Bound states of a waveguide link with two leads

· A · · B · ↑
← C · D E F G
· H · · I · ·
J K L M N O ·
· P · · Q · ·

A to Q are unit squares. Each arrow continues its row or column to infinity. With hard walls, bound the eigenvalues λₙ of −∇² below the continuum.

Bounds are rounded outwards (lower ones down, upper ones up). Gaps and binding energies come from the printed numbers.

The leads are 1 wide, so the continuum's edge is π² = 9.869604. Hersch's method gives each shared border its own number p, and adds p∫ψ² over that border to the energy on one side and −p∫ψ² on the other, which changes nothing in total. Each piece then separates into intervals with these Robin coefficients at their ends (∞ at walls), and λ₁ is at least the lowest piece's level. The table gives each interval's two coefficients and its ground state, with rounded constants and coordinates measured within the piece, and adds up the exact levels, each rounded down.

piece | x ends: ground state | y ends: ground state | level ≥
A | (∞, ∞): sin(πx) | (−2.1, ∞): sinh(2.03(1−y)) | 9.86 − 4.12 = 5.74
B | (∞, ∞): sin(πx) | (−2.1, ∞): sinh(2.03(1−y)) | 9.86 − 4.12 = 5.74
C | (2.03, ∞): sin(2.29(1−x)) | (−0.4, 2.1): sin(0.736(1−y) + 0.34) | 5.26 + 0.54 = 5.80
D | (∞, −2.1): sinh(2.03x) | (∞, ∞): sin(πy) | −4.12 + 9.86 = 5.74
E | (2.1, 2): cos(1.74x − 0.88) | (1.5, 2.1): cos(1.65y − 0.74) | 3.01 + 2.70 = 5.71
F | (−2, 0.8): cosh(2.03(1−x) + 0.42) | (∞, ∞): sin(πy) | −4.13 + 9.86 = 5.73
G | (−0.8, ∞): sin(0.759(1−x)) | (∞, 2.03): sin(2.29y) | 0.57 + 5.26 = 5.83
H | (∞, ∞): sin(πx) | (−1.9, 0.4): cosh(1.95(1−y) + 0.21) | 9.86 − 3.81 = 6.05
I | (∞, ∞): sin(πx) | (−1.6, −1.5): cosh(2.02(1−y) − 0.95) | 9.86 − 4.10 = 5.76
J | (∞, −2.1): sinh(2.03x) | (∞, ∞): sin(πy) | −4.12 + 9.86 = 5.74
K | (2.1, 1.6): cos(1.67x − 0.90) | (2.1, 1.9): cos(1.72y − 0.88) | 2.77 + 2.95 = 5.72
L | (−1.6, −1.5): cosh(2.02(1−x) − 0.95) | (∞, ∞): sin(πy) | −4.10 + 9.86 = 5.76
M | (1.5, −2): cosh(2.01x + 0.96) | (∞, ∞): sin(πy) | −4.05 + 9.86 = 5.81
N | (2, 2.1): cos(1.74x − 0.86) | (2.1, 1.6): cos(1.67y − 0.90) | 3.01 + 2.77 = 5.78
O | (−2.1, ∞): sinh(2.03(1−x)) | (∞, ∞): sin(πy) | −4.12 + 9.86 = 5.74
P | (∞, ∞): sin(πx) | (∞, −2.1): sinh(2.03y) | 9.86 − 4.12 = 5.74
Q | (∞, ∞): sin(πx) | (∞, −2.1): sinh(2.03y) | 9.86 − 4.12 = 5.74

The leads at C and G, with p = −2.03, have π² − 2.03² ≥ 5.74. So λ₁ ≥ 5.71.

Cutting off a lead 1.5 widths down with a Robin wall of coefficient κ leaves a tail that costs at least its threshold minus κ². So λₙ is at least the smaller of that and the cut region's n-th level, which finite elements bound by Lehmann–Goerisch. The same functions, with tails that decay at the rate κ, give upper bounds. Binding is the edge minus the upper bound.

n | κ | lower | upper | binding/edge | gap/binding
1 | 1.865 | 6.38903 | 6.38924 | 35.3% | 0.0060%
2 | 1.82 | 6.55509 | 6.55533 | 33.6% | 0.0072%
3 | 1.759 | 6.77218 | 6.77247 | 31.4% | 0.0094%
4 | 1.346 | 8.05662 | 8.05691 | 18.4% | 0.016%
5 | 0.7496 | 9.30725 | 9.30741 | 5.70% | 0.028%

Neumann cuts at the arrows' tails leave level 6 at or above 11.24, so exactly five levels lie below the edge. The maps give the trial probabilities in percent (uncertified), with the sign of ψ, or ± where both signs matter.

n = 1, with under 1% in the leads:
 · <1  ·  ·  3  ·  ·
 · <1  ·  3 33  4 <1
 · <1  ·  · 12  ·  ·
<1  1  1  4 33  3  ·
 · <1  ·  ·  3  ·  ·

n = 2, with under 1% in the leads:
  ·  <1   ·   ·  <1   ·   ·
  ·  +1   ·  <1  −2  <1  <1
  ·  +9   ·   ·  <1   ·   ·
 +7 +66  +8  <1  <1  <1   ·
  ·  +7   ·   ·  <1   ·   ·

n = 3, with under 1% in the leads:
  ·  <1   ·   ·  −4   ·   ·
  ·  <1   ·  −4 −33  −5  <1
  ·  <1   ·   ·  ±4   ·   ·
 <1  −1  <1  +5 +36  +4   ·
  ·  <1   ·   ·  +4   ·   ·

n = 4, with 20% in the leads:
  ·  +8   ·   ·  <1   ·   ·
  · +61   ·  <1  <1  <1  <1
  ·  +8   ·   ·  <1   ·   ·
 <1  −2  <1  <1  <1  <1   ·
  ·  −1   ·   ·  <1   ·   ·

n = 5, with 34% in the leads:
  ·  <1   ·   ·  <1   ·   ·
  ·  <1   ·  −1  −2 +15 +48
  ·  <1   ·   ·  <1   ·   ·
 <1  <1  <1  <1  <1  <1   ·
  ·  <1   ·   ·  <1   ·   ·